A wire network of four cells at flux 1/8 per square

· 1 1 ·
1 1 2 ·
3 1 4 4

Equal digits mark the unit squares of one cell, and thin wires follow the cells' outlines. With f = 1/8 flux quanta per square, bound the lowest eigenvalue λ of (−i d/ds − a)², where a is the vector potential along a wire and junctions are Kirchhoff. In a superconductor, λ sets the Little–Parks shift of Tc.

Bounds are rounded outwards (lower ones down, upper ones up). Percentages come from the printed bounds.

From the picture's lower left corner, the junctions are at A(3, 2), B(0, 1), C(2, 1), D(3, 1), E(1, 0), F(2, 0). A ring of length P whose flux is δ from an integer costs at least (2πδ/P)². Share out each wire's kinetic energy among rings:

cells enclosed | wires | P | flux | level | share | share×level ≥
1 | AB AC BE CF EF | 12 | 5/8 | π²/256 | 1/2 | 0.0192
2 | AC AD CD | 4 | 1/8 | π²/256 | 3/10 | 0.0115
3 | BE BE′ | 4 | 1/8 | π²/256 | 1/2 | 0.0192
4 | CD CF DF | 6 | 1/4 | π²/144 | 1/5 | 0.0137
1, 3 | AB AC BE′ CF EF | 12 | 3/4 | π²/576 | 1/10 | 0.0017
2, 4 | AC AD CF DF | 8 | 3/8 | 9π²/1024 | 1/10 | 0.0086
1, 2, 3 | AB AD BE′ CD CF EF | 12 | 7/8 | π²/2304 | 1/10 | 0.0004
1, 2, 3, 4 | AB AD BE′ DF EF | 14 | 9/8 | π²/3136 | 3/10 | 0.0009

No wire's shares may exceed 1 in all, and each wire collects share×level from every ring through it. The phase θ is for later.

wire | cells beside it | ℓ | θ = 2πf∫x dy | share used | cost per probability
AB | 1 | 6 | π/2 | 1 | 0.0192 + 0.0017 + 0.0004 + 0.0009 = 0.0222
AC | 1, 2 | 2 | −π/2 | 1 | 0.0192 + 0.0115 + 0.0017 + 0.0086 = 0.0410
AD | 2 | 1 | −3π/4 | 4/5 | 0.0115 + 0.0086 + 0.0004 + 0.0009 = 0.0214
BE | 1, 3 | 2 | −π/4 | 1 | 0.0192 + 0.0192 = 0.0384
BE′ | 3 | 2 | 0 | 1 | 0.0192 + 0.0017 + 0.0004 + 0.0009 = 0.0222
CD | 2, 4 | 1 | 0 | 3/5 | 0.0115 + 0.0137 + 0.0004 = 0.0256
CF | 1, 4 | 1 | −π/2 | 1 | 0.0192 + 0.0137 + 0.0017 + 0.0086 + 0.0004 = 0.0436
DF | 4 | 4 | −π | 3/5 | 0.0137 + 0.0086 + 0.0009 = 0.0232
EF | 1 | 1 | 0 | 1 | 0.0192 + 0.0017 + 0.0004 + 0.0009 = 0.0222

The cheapest wire bounds the whole, so λ ≥ 0.0214, set by AD. From above, London's trial state has constant modulus. If its phase winds (1, 0, 0, 0) times around the cells, its loop currents 2πj obey Kirchhoff's equations, with lengths as resistances and winding − flux as the source:

12j₁ − 2j₂ − 2j₃ − j₄ = 1 − 5/8
−2j₁ + 4j₂ − j₄ = −1/8
−2j₁ + 4j₃ = −1/8
−j₁ − j₂ + 6j₄ = −1/4

Thus j = (5, −9, −6, −12)/272, and Σj×(right side) = 27/1088. Times 4π², over the total length 20, this gives λ ≤ 0.04899. The windings (0, 0, 0, 0) give the next-lowest value, 0.1819.

Solving on each wire gives an exact count. The levels below k² number Σ⌊kℓ/π⌋ plus the negative pivots of the Hermitian matrix with diagonal Σ cot kℓ and off-diagonals −Σexp(iθ)/sin kℓ.

Here every kℓ is below π, so only the pivots count.

k | pivots, A to F | count
0.2125 | 7.15, 4.57, 10.6, 3.47, 4.44, 0.0020 | 0
0.2126 | 7.15, 4.57, 10.6, 3.47, 4.44, −0.0032 | 1

The count gives 0.045156 ≤ λ ≤ 0.045199. The rings reach 47% of that upper bound, and London's exceeds it by 8.4%.

The three methods at this and other fields:

flux f | rings' bound, best shares | λ | London's bound | windings
1/12 | 0.0298 | 0.0572 to 0.0573 | 0.0608 | (1, 0, 0, 0)
1/8 | 0.0227 | 0.045156 to 0.045199 | 0.0490 | (1, 0, 0, 0)
1/6 | 0.0340 | 0.0607 to 0.0608 | 0.0777 | (1, 0, 0, 0)
1/4 | 0.0573 | 0.109 to 0.110 | 0.158 | (1, 0, 0, 1)
1/3 | 0.0288 | 0.103 to 0.104 | 0.132 | (2, 0, 0, 1)
5/12 | 0.0322 | 0.135 to 0.136 | 0.221 | (2, 0, 0, 1)
1/2 | 0.0629 | 0.138 to 0.139 | 0.253 | (2, 1, 1, 1)